Delsarte–Yudin and Cohn–Woo three-point bounds for 50 particles on the sphere S⁵ with the Coulomb repulsion 1/r

N = 50 classical particles lie on the unit sphere in ℝ⁶, and r is the chord between two. The energy E sums 1/r over all 1225 pairs, and E₀ is its minimum.

Bounds are rounded outwards (lower ones down, upper ones up) after allowing for numerical error, which can move even a round value. The percentages that pairs and triples leave or close come from the printed bounds, and shares of the slack are rounded so that they add up.

With t = x·y = 1 − r²/2, a pair has f(t) = 1/(2 − 2t)^(1/2). The zonal polynomials of S⁵ are P₁ = t, P₂ = (6t² − 1)/5, P₃ = (8t³ − 3t)/5, P₄ = (80t⁴ − 48t² + 3)/35, P₅ = (24t⁵ − 20t³ + 3t)/7, P₆ = (112t⁶ − 120t⁴ + 30t² − 1)/21, … By the addition theorem, each structure factor S_k = 1 + (1/25) Σ_pairs P_k(t) is a sum of squares. For h = Σ c_k P_k,
E = 1250 c₀ − 25 h(1) + Σ_pairs (f − h) + 25 Σ_(k≥1) c_k S_k,
so E₀ ≥ 1250 c₀ − 25 h(1) if h ≤ f and c₁, c₂, … ≥ 0.

Where should h touch f? The uniform moments are ⟨t^j⟩ = 0, 1/6, 0, 1/16, 0, 1/32, … If S₁ to S_m vanished, a particle's 49 partners would have Σ t^j = 50⟨t^j⟩ − 1 = −1, 22/3, −1, 17/8, −1, 9/16, … up to j = m. Rule m, the Gauss or Radau quadrature for these sums, puts w partners at each root t of a polynomial. As f's derivatives are nonnegative, its Hermite interpolant there is an h ≤ f. Each has c_k ≥ 0, and proves E₀ ≥ 25 Σ w f. The last column is the rule's own 1 + Σ w P_(m+1)(t), which no real configuration can make negative. All entries are calculated from the unrounded t and w.
m | polynomial | t (w) | f(t) | lower bound | S_(m+1)
1 | 49t + 1 | −0.020 (49) | 0.7000 | 857.4 | −8.8
2 | (t + 1)(144t − 19) | −1 (6.6), 0.132 (42.4) | 0.5000, 0.7589 | 887.0 | −8.8
3 | 129t² + 15t − 19 | −0.446 (22.12), 0.330 (26.88) | 0.5880, 0.8639 | 905.68 | −2.1
4 | (t + 1)(152t² − 8t − 19) | −1 (1.36), −0.328 (25.08), 0.381 (22.56) | 0.5000, 0.6136, 0.8986 | 908.52 | −0.94
5 | 184t³ + 120t² − 39t − 15 | −0.790 (3.83), −0.260 (24.23), 0.397 (20.94) | 0.5285, 0.6300, 0.9109 | 909.070 | 2.4
At m = 6, the rule has a root outside (−1, 1). Rule 5 has S₇ = 2.5, S₈ = −0.42, S₉ = 0.34, S₁₀ = 1.5, S₁₁ = 1.1. Imposing S_k ≥ 0 up to k = 20 gives 909.089.

For an explicit h of degree 5, round the nodes to −0.8, −0.8, −0.3, −0.3, 0.4, 0.4 (doubled where h is tangent). Calculated unrounded and shown to 6 decimals, f's divided differences are
order 0: 0.527046, 0.527046, 0.620174, 0.620174, 0.912871, 0.912871
order 1: 0.146402, 0.186255, 0.238528, 0.418139, 0.760726
order 2: 0.079706, 0.104547, 0.256587, 0.48941
order 3: 0.049682, 0.1267, 0.332605
order 4: 0.064181, 0.171587
order 5: 0.089505
h = 0.527046 + 0.146402(t + 0.8) + 0.079706(t + 0.8)² + 0.049682(t + 0.8)²(t + 0.3) + 0.064181(t + 0.8)²(t + 0.3)² + 0.089505(t + 0.8)²(t + 0.3)²(t − 0.4)
= 0.706353 + 0.349715t + 0.269322t² + 0.26338t³ + 0.225291t⁴ + 0.089505t⁵
= 0.765321 + 0.465265 P₁ + 0.33708 P₂ + 0.21123 P₃ + 0.098565 P₄ + 0.026106 P₅.
Here f − h = (t + 0.8)²(t + 0.3)²(t − 0.4)² f⁽⁶⁾(ξ)/720 ≥ 0, h(1) = 1.90357 and E₀ ≥ 909.06.

Could real particles follow rule 5? Call its shells A, B, C. The polynomials ℓ_a = Σ ℓ_ak P_k that are 1 on shell a and 0 on the others are 0.1008 − 0.2187 P₁ + 1.324 P₂, 0.4226 − 1.1266 P₁ − 2.3922 P₂, 0.4766 + 1.3453 P₁ + 1.0682 P₂. Sums of their products would be uniform averages, so a pair in shell c, at t, would carry 50 Σ ℓ_ak ℓ_bk P_k(t)/n_k − ℓ_a(1)δ_bc − ℓ_b(1)δ_ac triangles with the other sides a and b, where n_k = 1, 6, 20 counts harmonics. The table uses the unrounded t and ℓ, and takes each triangle on one of its sides.
ab on c | Gram determinant | count
AA on A | −1.857 | 0.186
AB on A | −0.639 | −0.74
AC on A | 0.09 | 3.389
BB on A | 0.135 | 8.425
BC on A | 0.314 | 16.541
CC on A | −0.189 | 1.008
BB on B | 0.763 | 10.672
BC on B | 0.761 | 11.221
CC on B | 0.535 | 7.099
CC on C | 0.652 | 11.54
The count is negative for AB on A. The count is positive, although a negative determinant forbids the triangle, for AA on A and CC on A.

For three distinct particles x, y, z let u = x·y, v = x·z, p = y·z − uv and q = (1 − u²)(1 − v²). The zonal polynomials of the azimuths about x become Q₀ = 1, Q₁ = p, Q₂ = (5p² − q)/4, Q₃ = (7p³ − 3pq)/4, Q₄ = (21p⁴ − 14p²q + q²)/8, Q₅ = (33p⁵ − 30p³q + 5pq²)/8, … Averaged over triples, M_k[i, j] = 48⟨u^i v^j Q_k⟩ + ⟨u^(i+j) (1 − u²)^k⟩ is positive semidefinite, by the same addition theorem, and the Gram determinant requires q ≥ p². A semidefinite program adds this up to total degree D, and interval arithmetic verifies its bound.
D | moments | nearest shells t (w) with w > 0.06, uncertified | lower bound | seconds
10 | 66 | −1 (0.2), −0.89 (1.3), −0.5 (8.5), −0.19 (18.7), 0.4 (20.3) | 909.183 | 0.6
12 | 101 | …, −0.52 (7.7), −0.21 (18.6), 0.14 (1.9), 0.41 (19.3), 0.6 (0.1) | 909.262 | 1.5
14 | 146 | …, −0.56 (4.2), −0.37 (9.8), −0.14 (13.4), 0.32 (4.1), 0.42 (16.2) | 909.290 | 8.9
16 | 203 | …, −0.46 (9.1), −0.25 (10.6), −0.05 (7.6), 0.39 (15.4), 0.46 (4.2) | 909.347 | 36

The best of 1000 numerical descents has, numerically, 9 kinds of site, with t from −1 to 0.525. Its verified energy gives 909.347 ≤ E₀ ≤ 909.579. Random positions average 950.69, so the correlation energy (the amount that the upper bound saves) is 41.11. Pairs alone leave 1.2% of the correlation energy. Triples close 19.2% of that at D = 10, 35.3% at D = 12, 41.0% at D = 14 and 52.7% at D = 16, leaving 0.56%.

At D = 12 the gain over pairs (uncertified) falls to 85% without M₀, 35% without M₁, 46% without M₂ and 72% without M₃. It stays above 95% without any one of q ≥ p², M₄ and M₅. These tests don't cover the other constraints. At D = 16, S₁ to S₉ are 0, 0.00040, 0, 0.0012, 0.096, 2.8, 1.2, 0.88, 0.19 in the relaxed optimum (where 0 means under 10⁻⁴) and 0, 0.00026, 0, 0.0082, 0, 3.5, 0, 1.5, 0 in the trial. On the trial, the certificate's slack comes from penalized triangles (54%), M₄ (19%), M₃ (15%), M₂ (7%) and smaller terms (5%). No pair's slack can exceed the gap, so interval bounds on it show that a ground state has every r ≥ 0.32.